C₂¹¹⁺ at a bond length of 4, lowest πg state: from a local energy fitted at a few configurations to a proof

An electron moves around two fixed nuclei on the z axis: A, of charge 6, at z = −2, and B, of charge 6, at z = 2. Its distances are a from A and b from B. E is the lowest level with angular momentum 1 about the z axis that is odd in z. In atomic units, without the constant Coulomb energy between A and B,
  H = −∇²/2 + V, with V = −6/a − 6/b.
A large variational calculation gives E ≈ −5.99023 (computed), and the continuum for this symmetry starts at 0. The task is to prove a lower bound without a basis set.

The configurations are |a − b| ≤ 4 ≤ a + b. Let c = (a² + b² − 16)/(2ab), the cosine of the angle between the directions to A and B. Also z = (a² − b²)/8. The lowest state is unique and has no nodes beyond those that its symmetry forces, so it is χ times a function of a and b that is symmetric in a and b, where χ = (x + iy)z. As ∇²χ = 0, ∇²(χf) = χΔf, where Δf = ∇²f + 2∇χ·∇f/χ. Then
  |∇a|² = 1, |∇b|² = 1, ∇a·∇b = c, Δa = 4/(az) + 6/a, Δb = 6/b − 4/(bz).

The local energy of φ = χ exp(−S) is
  W = Hφ/φ = V + ΔS/2 − |∇S|²/2.
For any state ψ of this form, integration by parts gives ⟨ψ|H − W|ψ⟩ = ∫|∇ψ − ψ∇φ/φ|²/2 ≥ 0, so E ≥ inf W (Barta's inequality). Here S must be finite inside the region. It may have cusps, but no kink across a surface, which would add a delta function to W. It is easy to choose the coefficients that maximize the lowest W on a sample of configurations, but that proves nothing, since the optimum tends to push W down wherever it is not sampled. So minimize W numerically to find a counterexample, a simple configuration where W is lower, add it to the sample, and optimize again. The coefficients are rounded one at a time, optimizing the rest again. Rounding can lower W a little. The final bound is a round number just below inf W, and its gap to E comes from the printed numbers. Where W can diverge, the constraint is that its leading coefficient is not negative. Limits are for ε → 0⁺.

Take S = α(a + b) + β(a − b)² + γ/(a + b) + δ(a − b)⁴, for which
  ∂S/∂a = α + 2β(a − b) + 4δ(a − b)³ − γ/(a + b)²,
  ∂S/∂b = α − 2β(a − b) − 4δ(a − b)³ − γ/(a + b)²,
  ΔS = 4α/(az) + 8β(a − b)/(az) + 16δ(a − b)³/(az) − 4α/(bz) + 8β(a − b)/(bz) + 16δ(a − b)³/(bz) + 6α/a + 12β(a − b)/a + 24δ(a − b)³/a + 6α/b − 12β(a − b)/b − 24δ(a − b)³/b + 4β + 24δ(a − b)² − 4βc − 24δc(a − b)² − 4γ/(az(a + b)²) + 4γ/(bz(a + b)²) − 6γ/(a(a + b)²) − 6γ/(b(a + b)²) + 4γ/(a + b)³ + 4γc/(a + b)³.
The last three terms of S were picked by scanning about 18 simple ones, with constants sized from the variational wave function. That scan already optimized S over all configurations, and proved E ≥ −6.033 with
  S = 1.714(a + b) − 0.2123(a − b)² − 1.2/(a + b) + 0.0019(a − b)⁴.
Here the coefficients are found again from a sample, and the known optimum's gap to E sets how finely to round, and when to stop.

Begin with a sample of typical configurations, drawn at random from the variational wave function and moved to the nearest points of a coarse grid:
  a = 4, b = 1 (on the side of B): W ≈ −7.5 + 2.95α − 3.75β − 0.1γ − 4.5δ − (1.0607α − 0.042426γ)² − (5.6125β + 101.02δ)²
  a = 4.875, b = 1.125 (on the side of B): W ≈ −6.5641 + 2.7958α − 9.1966β − 0.060779γ − 238.78δ − (1.3503α − 0.037509γ)² − (3.1521β + 88.654δ)²
  a = 4.2, b = 0.3 (on the side of B): W ≈ −21.429 + 7.8924α − 46.405β − 0.35273γ − 1373.5δ − (1.2987α − 0.064131γ)² − (4.3672β + 132.85δ)²
  a = 4.25, b = 0.75 (on the side of B): W ≈ −9.412 + 3.702α − 11.84β − 0.1255γ − 232.5δ − (1.188α − 0.04753γ)² − (5.369β + 131.5δ)²
  a = 3.35, b = 0.85 (on the side of B): W ≈ −8.85 + 3.087α + 1.493β − 0.1672γ + 104.3δ − (0.5366α − 0.03042γ)² − (6.542β + 81.78δ)²

Round 1. The best coefficients for the sample are about δ = −0.002, γ = 9.1, β = −0.103 and α = 1.996, and the lowest W in it is then −5.906. That is above the computed E, so W must be lower somewhere else.
A counterexample is a = 4 + ε, b = ε (at B), where
  εW → 2α − 16β − γ/8 − 512δ − 6.
With these coefficients that is −0.47, so W → −∞. Add it to the sample.

Round 2. The best coefficients for the sample are about δ = −0.002, γ = 7.3, β = −0.1205 and α = 1.9805, and the lowest W in it is then −5.958. That is above the computed E, so W must be lower somewhere else.
A counterexample is a = 3.995, b = 0.005 (between A and B, on the side of B), where
  W ≈ −1201.5 + 400.5α − 3176β − 25.031γ − 100870δ − (11.285β + 359.33δ)².
With these coefficients that is −10.91. Add it to the sample.

Round 3. The best coefficients for the sample are about δ = −0.0019, γ = 7, β = −0.124 and α = 1.9735, and the lowest W in it is then −5.962. That is above the computed E, so W must be lower somewhere else.
A counterexample is a = 3.95, b = 0.05 (between A and B, on the side of B), where
  W ≈ −121.52 + 40.506α − 296.05β − 2.5316γ − 8762.5δ − (11.031β + 335.56δ)².
With these coefficients that is −9.96. Add it to the sample.

Round 4. The best coefficients for the sample are about δ = −0.00092, γ = 1, β = −0.1513 and α = 1.706, and the lowest W in it is then −6.006.
A counterexample is a = 3.8, b = 0.2 (between A and B, on the side of B), where
  W ≈ −31.579 + 10.526α − 56.211β − 0.65789γ − 1249.6δ − (10.182β + 263.93δ)².
With these coefficients that is −7.81. Add it to the sample.

Round 5. The best coefficients for the sample are about δ = 0.00178, γ = −1.5, β = −0.2088 and α = 1.692, and the lowest W in it is then −6.021.
A counterexample is a = 4.1, b = 0.1 (on the axis, on the side of B), where
  W ≈ −61.4634 + 21.4402α − 156.098β − 1.16144γ − 4995.12δ − (1.41421α − 0.0801708γ)².
With these coefficients that is −6.058. Add it to the sample.

Round 6. The best coefficients for the sample are about δ = 0.00173, γ = −1.8, β = −0.2077 and α = 1.6732, and the lowest W in it is then −6.022.
A counterexample is a = 3.8, b = 0.5 (on the side of B), where
  W ≈ −13.579 + 4.8311α − 14.858β − 0.2448γ − 206.45δ − (0.80948α − 0.04378γ)² − (7.6535β + 166.69δ)².
With these coefficients that is −6.074. Add it to the sample.

Round 7. The best coefficients for the sample are about δ = 0.00184, γ = −1.3, β = −0.2102 and α = 1.711, and the lowest W in it is then −6.027.
A counterexample is a = 4.3, b = 0.3 (on the axis, on the side of B), where
  W ≈ −21.395 + 8.0013α − 49.612β − 0.33704γ − 1587.6δ − (1.4142α − 0.066834γ)².
With these coefficients that is −6.043. Add it to the sample.

Round 8. The best coefficients for the sample are about δ = 0.00188, γ = −1.1, β = −0.2117 and α = 1.7194, and the lowest W in it is then −6.027.
A counterexample is a = 7, b = 3 (on the axis, on the side of B), where
  W = −2α² + αγ/25 − γ²/5000 + 142α/105 − 64β/21 − γ/105 − 2048δ/21 − 20/7.
With these coefficients that is −6.048. Add it to the sample.

Round 9. The best coefficients for the sample are about δ = 0.0019, γ = −1.2, β = −0.2124 and α = 1.714, and the lowest W in it is then −6.029.
A counterexample is a = 4, b = 0.8 (on the side of B), where
  W ≈ −9 + 3.4583α − 7.4β − 0.13021γ − 77.824δ − (1.0488α − 0.045521γ)² − (6.0716β + 124.35δ)².
With these coefficients that is −6.033. Add it to the sample.

Round 10. The best coefficients for the sample are about δ = 0.00198, γ = −1.1, β = −0.2152 and α = 1.7166, and the lowest W in it is then −6.032.
A counterexample is a = 3.5, b = 0.5 (between A and B, on the side of B), where
  W = −72β² − 2592βδ − 23328δ² + 32α/7 − 60β/7 − 2γ/7 − 72δ/7 − 96/7.
With these coefficients that is −6.050. Add it to the sample.

Round 11. The best coefficients for the sample are about δ = 0.00198, γ = −1.2, β = −0.2149 and α = 1.714, and the lowest W in it is then −6.032.
No configuration is much lower now. With S = 1.714(a + b) − 0.2149(a − b)² − 1.2/(a + b) + 0.00198(a − b)⁴, the inequality W ≥ −6.035, with its denominators cleared, was verified rigorously for all configurations by Bernstein subdivision. That proves E ≥ −6.035, which leaves a gap of 0.045 to the computed E. This bound is worse than the −6.033 that the scan had already proved. Without rounding, the lowest W in the sample could reach −6.031 (computed). So no coefficients can give more than about that, and the rest of the gap needs more terms.